A wire network of six cells at flux 3/8 per square

· · 1 2 · ·
· · 1 1 1 ·
· 1 1 1 1 3
4 1 1 5 6 ·

Equal digits mark the unit squares of one cell, and thin wires follow the cells' outlines. With f = 3/8 flux quanta per square, bound the lowest eigenvalue λ of (−i d/ds − a)², where a is the vector potential along a wire and junctions are Kirchhoff. In a superconductor, λ sets the Little–Parks shift of Tc.

Bounds are rounded outwards (lower ones down, upper ones up). Percentages come from the printed bounds.

From the picture's lower left corner, the junctions are at A(3, 4), B(4, 3), C(5, 2), D(1, 1), E(4, 1), F(5, 1), G(1, 0), H(3, 0), I(4, 0). A ring of length P whose flux is δ from an integer costs at least (2πδ/P)². Share out each wire's kinetic energy among rings:

cells enclosed | wires | P | flux | level | share | share×level ≥
2 | AB AB′ | 4 | 3/8 | 9π²/256 | 1/4 | 0.0867
3 | CF CF′ | 4 | 3/8 | 9π²/256 | 1/4 | 0.0867
4 | DG DG′ | 4 | 3/8 | 9π²/256 | 1/4 | 0.0867
5 | EH EI HI | 4 | 3/8 | 9π²/256 | 1/4 | 0.0867
6 | EF EI FI | 4 | 3/8 | 9π²/256 | 1/4 | 0.0867
1, 2, 5 | AB AD BC CF DG EF EI GH HI | 16 | 9/2 | π²/256 | 1/2 | 0.0192
1, 3, 4 | AB′ AD BC CF′ DG′ EF EH GH | 20 | 9/2 | π²/400 | 1/4 | 0.0061
1, 5, 6 | AB′ AD BC CF DG FI GH HI | 16 | 9/2 | π²/256 | 1/4 | 0.0096

No wire's shares may exceed 1 in all, and each wire collects share×level from every ring through it. The phase θ is for later.

wire | cells beside it | ℓ | θ = 2πf∫x dy | share used | cost per probability
AB | 2 | 2 | −3π | 3/4 | 0.0867 + 0.0192 = 0.1059
AB′ | 1, 2 | 2 | −9π/4 | 3/4 | 0.0867 + 0.0061 + 0.0096 = 0.1024
AD | 1 | 5 | −15π/4 | 1 | 0.0192 + 0.0061 + 0.0096 = 0.0349
BC | 1 | 2 | −15π/4 | 1 | 0.0192 + 0.0061 + 0.0096 = 0.0349
CF | 1, 3 | 1 | −15π/4 | 1 | 0.0867 + 0.0192 + 0.0096 = 0.1155
CF′ | 3 | 3 | −9π/2 | 1/2 | 0.0867 + 0.0061 = 0.0928
DG | 1, 4 | 1 | −3π/4 | 1 | 0.0867 + 0.0192 + 0.0096 = 0.1155
DG′ | 4 | 3 | 0 | 1/2 | 0.0867 + 0.0061 = 0.0928
EF | 1, 6 | 1 | 0 | 1 | 0.0867 + 0.0192 + 0.0061 = 0.1120
EH | 1, 5 | 2 | −9π/4 | 1/2 | 0.0867 + 0.0061 = 0.0928
EI | 5, 6 | 1 | −3π | 1 | 0.0867 + 0.0867 + 0.0192 = 0.1926
FI | 6 | 2 | −15π/4 | 1/2 | 0.0867 + 0.0096 = 0.0963
GH | 1 | 2 | 0 | 1 | 0.0192 + 0.0061 + 0.0096 = 0.0349
HI | 5 | 1 | 0 | 1 | 0.0867 + 0.0192 + 0.0096 = 0.1155

The cheapest wire bounds the whole, so λ ≥ 0.0349, set by AD, BC and GH. From above, London's trial state has constant modulus. If its phase winds (4, 0, 0, 0, 0, 1) times around the cells, its loop currents 2πj obey Kirchhoff's equations, with lengths as resistances and winding − flux as the source:

16j₁ − 2j₂ − j₃ − j₄ − 2j₅ − j₆ = 4 − 15/4
−2j₁ + 4j₂ = −3/8
−j₁ + 4j₃ = −3/8
−j₁ + 4j₄ = −3/8
−2j₁ + 4j₅ − j₆ = −3/8
−j₁ − j₅ + 4j₆ = 1 − 3/8

Thus j ≈ (−0.007752, −0.097626, −0.095688, −0.095688, −0.062984, 0.138566), and Σj×(right side) ≈ 0.21666. Times 4π², over the total length 28, this gives λ ≤ 0.3055. The windings (4, 0, 0, 0, 0, 0) give the next-lowest value, 0.3083.

Solving on each wire gives an exact count. The levels below k² number Σ⌊kℓ/π⌋ plus the negative pivots of the Hermitian matrix with diagonal Σ cot kℓ and off-diagonals −Σexp(iθ)/sin kℓ.

Here every kℓ is below π, so only the pivots count.

k | pivots, A to I | count
0.3942 | 1.56, 2.24, 2.92, 1.31, 5.80, 3.60, 0.711, 0.816, 0.105 | 0
0.3943 | 1.56, 2.24, 2.92, 1.31, 5.80, 3.60, 0.702, 0.777, −0.095 | 1

The count gives 0.155393 ≤ λ ≤ 0.155473. The rings reach 22% of that upper bound, and London's exceeds it by 96%.

The three methods at this and other fields:

flux f | rings' bound, best shares | λ | London's bound | windings
1/12 | 0.00566 | 0.0134 to 0.0135 | 0.0139 | (1, 0, 0, 0, 0, 0)
1/6 | 0.0226 | 0.0492 to 0.0493 | 0.0555 | (2, 0, 0, 0, 0, 0)
1/4 | 0.0356 | 0.0952 to 0.0953 | 0.125 | (3, 0, 0, 0, 0, 0)
1/3 | 0.0167 | 0.138 to 0.139 | 0.222 | (4, 0, 0, 0, 0, 0)
3/8 | 0.0371 | 0.155393 to 0.155473 | 0.306 | (4, 0, 0, 0, 0, 1)
5/12 | 0.0262 | 0.169 to 0.170 | 0.347 | (5, 0, 0, 0, 0, 0)
1/2 | 0.0377 | 0.180 to 0.181 | 0.407 | (5, 0, 1, 1, 0, 1)